Two-sided bounds on the π ionization energies of acrylic acid

Acrylic acid, C₃H₄O₂, has the SMILES C=CC(=O)O, whose order numbers its heavy atoms. It is held planar, with these (y, z) in Å: C1 (0.29, −1.56), C2 (−0.46, −0.46), C3 (0.17, 0.88), O4 (1.36, 1.12), O5 (−0.77, 1.86), H on C1 (−0.14, −2.56), H on C1 (1.38, −1.49), H on O5 (−0.28, 2.71). The other hydrogens lie on the outer bisectors, with C–H = 1.09 Å. Ĥ is the Coulomb Hamiltonian of 6 π electrons (32 more are frozen) in 5 orbitals: π₁² π₂² π₃² of Hartree–Fock (RHF) in cc-pVDZ, and the 2 virtual π combinations closest to the STO-3G space. Its rounded integrals define a finite-basis problem, not the continuum one. Energies are in eV, with totals counted from E(RHF) = −265.678 Eh. The Fock levels are π₁ −17.01 (48% on O5), π₂ −13.13 (44% each on O4 and O5), π₃ −10.82 (47% on C2), π₄ 5.04 (37% on C1) and π₅ 9.84. Percentages are uncertified weights of orbitals on atoms and, below, of vectors in excitations i → a of the RHF determinant (only the largest are listed).

ψ is the lowest of 50 ¹A′ states (in Cs). Bound the vertical ionization energies I₁ ≤ I₂ ≤ …, counted within each symmetry, to ²A″ states of C₃H₄O₂⁺ in the same orbitals, with trial spaces of up to n + 1 holes and n particles (1h, 2h1p, …) and sharp floors under higher levels. Bounds are rounded outwards. Widths are taken from the printed bounds; other table entries, intermediate steps and diagnostics use unrounded values.

As exceptions, the intervals for I + ε and comparisons between bounds come from the printed numbers. In the tables, the Ritz value θ₁ is an upper bound, and so is rounded up.

A converged Temple bound fixes ψ's energy at −1.2652. Counted from there, Ritz values θ_j are upper bounds on I_j. Let W be the Gram matrix of their residuals, with W₁₁ = σ₁². Let β_m be level m + 1, rounded down after an untimed diagonalization and proved by a Cholesky factorization, so that I_(m+1) ≥ β_m. If θ_m < β_m, the eigenvalues of the m×m matrix θ_j δ_jk − W_jk/√((β_m − θ_j)(β_m − θ_k)) are lower bounds on I₁ to I_m (Lehmann; Temple for m = 1).

²A″ has 75 states, beginning with 91% π₃ hole, 85% π₂ hole, 79% π₁ hole and 38% π₃² → π₄, and β₁ = 12.41, β₂ = 15.91 and β₃ = 17.74. The bare π₃ hole has θ = 10.821 + 1.265, and 25% of its variance is from 2h1p terms; its largest part is 12% π₂² π₃ → π₄ π₅. At 3h2p, θ₁ = 11.028, θ₂ = 12.468, W₁₁ = 0.4086, W₂₂ = 2.087 and |W₁₂| = 0.6913. Temple gives I₁ ≥ 11.028 − 0.4086/(12.41 − 11.028) ≈ 10.73. For m = 2 the diagonal is 11.028 − 0.4086/4.882 = 10.94 and 12.468 − 2.087/3.442 = 11.86, and the coupling 0.6913/√(4.882×3.442) = 0.169, so I₁ ≥ 10.91 and I₂ ≥ 11.89.
space | size | ms | θ₁ | σ₁ | I₁ ≥ (m = 1) | I₁ ≥ (m = 2) | I₁ ≥ (m = 3) | I₂ without β₁ | I₃ without β₂
1h | 3 | 0.2 | 12.09 | 4.58 | −52.75 | −10.12 | – | [6.74, 14.40] | ≤ 18.28
2h1p | 21 | 0.2 | 11.70 | 4.24 | −13.28 | 5.61 | −13.14 | [8.68, 13.31] | [9.50, 16.97]
3h2p | 54 | 0.3 | 11.029 | 0.639 | 10.732 | 10.914 | 10.952 | [12.06, 12.47] | [14.21, 16.02]
4h3p | 72 | 0.4 | 11.018 | 0.254 | 10.970 | 11.002 | 11.006 | [12.27, 12.43] | [15.33, 15.94]
At 2h1p, m = 2 is 4.1 times as tight as Temple.

The best bounds, including those from β, compare with Koopmans' theorem (ε is the Fock level, as rounded) as follows, for the distinct tabulated levels enclosed to within 2 eV:
state | largest part | I | width/I | Koopmans' −ε | I + ε
1 ²A″ | 91% π₃ hole | [11.006, 11.018] | 0.11% | 10.82 | [0.186, 0.198]
2 ²A″ | 85% π₂ hole | [12.41, 12.43] | 0.16% | 13.13 | [−0.72, −0.70]
3 ²A″ | 79% π₁ hole | [15.91, 15.94] | 0.19% | 17.01 | [−1.10, −1.07]